An image state above a dielectric film

A film of thickness d = 50 and permittivity 11/9 lies on a metal, so v = 0.025/z + 0.2475Σ (−0.1)ⁿ⁻¹/(z + 50n) over n ≥ 1. In atomic units H = −½ d²/dz² + V on the continuum z > 0, with a hard wall at 0 and V = −v. Enclose E, the lowest level.

Bounds are rounded outwards (lower ones down, upper ones up), and coefficients so as to raise the parabola. Gaps and percentages come from the printed numbers.

Near 0, v ≈ 0.025/z + 0.004718, and far out v ≈ 0.25/z − (225/22)/z². Since V ≥ −0.25/z, the Coulomb level with no nodes, n = 1, gives E ≥ −0.25²/(2·1²) = −1/32. V is concave in z², so it lies below the parabola −0.004389 + 0.0000007625z² that touches at z = 35. Its frequency is ω = √0.000001525, so E ≤ −0.004389 + 1.5ω ≤ −0.002536.

The positive function ψ = z (z + 39)^(2.028) exp(−0.077z) has
  Hψ/ψ = V − 0.0029645 + 0.025/z + 0.208156/(z + 39) − 1.042392/(z + 39)².
Interval arithmetic shows that this exceeds −0.0031 everywhere, so by Barta's theorem E does too.
Some values, each from the unrounded v:
z | z·v | V | parabola | Hψ/ψ
0.9 | 0.0292 | −0.0324 | −0.00439 | −0.00303
3 | 0.0383 | −0.0128 | −0.00438 | −0.00304
8 | 0.0574 | −0.00718 | −0.00434 | −0.00306
20 | 0.0919 | −0.00459 | −0.00408 | −0.00308
30 | 0.112 | −0.00375 | −0.00370 | −0.00308
50 | 0.141 | −0.00282 | −0.00248 | −0.00308
80 | 0.167 | −0.00209 | 4.91e-4 | −0.00307
200 | 0.208 | −0.00104 | 0.0261 | −0.00303

Temple's E ≥ ⟨H⟩ − variance/(ρ − ⟨H⟩) needs a floor ρ under all but one level. Counting nodes in a staircase below V gives ρ = −0.00168. The trial φ = z (1 + 0.04z)exp(−0.065z) has Hφ = z (0.0020875 − 0.0000845z)exp(−0.065z) + (V + 0.025/z)φ, so ⟨H⟩ ≈ 0.001058 − 0.004134 = −0.003076, the first term being kinetic, with variance 3.88e-9. Subtracting 3.88e-9/0.00140 gives E ≥ −0.003079.

Lehmann's and Ritz's bounds from z (1 + (α − 0.025)z)exp(−αz), with a geometric sequence of α chosen afresh in each row. The moments (uncertified) are Ritz's, and the variance is that of the mixture with the highest Temple bound. Gaps are relative to the binding at the best upper bound.
functions | first α | ratio | ⟨z⟩ | ⟨v⟩ | variance | lower | upper | gap/binding | seconds, given the α
1 | 0.065 | – | 31.0 | 0.00413 | 3.9e-9 | −0.0030790 | −0.0030761 | 9.4e-4 | 0.01
2 | 0.076 | 1.2 | 29.9 | 0.00418 | 2.6e-9 | −0.0030781 | −0.0030769 | 3.9e-4 | 0.01
3 | 0.055 | 1.3 | 30.3 | 0.00417 | 4.5e-10 | −0.003077576 | −0.003077546 | 9.7e-6 | 0.02
5 | 0.05 | 1.2 | 30.3 | 0.00417 | 6.1e-15 | −0.0030775597234 | −0.0030775597201 | 1.1e-9 | 0.02

So −0.0030775597234 ≤ E ≤ −0.0030775597201. Half of the variance comes from z < 30 with one function, and from z < 77 with 5. Relative to the binding energy, the earlier lower bounds fall short of the best upper one by 915% (Coulomb) and 0.73% (Barta). The state is bound by about 83.7 meV, 1.6 nm above the wall on average.

Varying d:
d | parabola | lower | upper
17.5 | −0.00467 | −0.0059000 | −0.0058999
35 | −0.00315 | −0.0038647 | −0.0038646
50 | −0.002536 | −0.0030776 | −0.0030775
70 | −0.002042 | −0.0024734 | −0.0024733
140 | −0.001283 | −0.0015738 | −0.0015737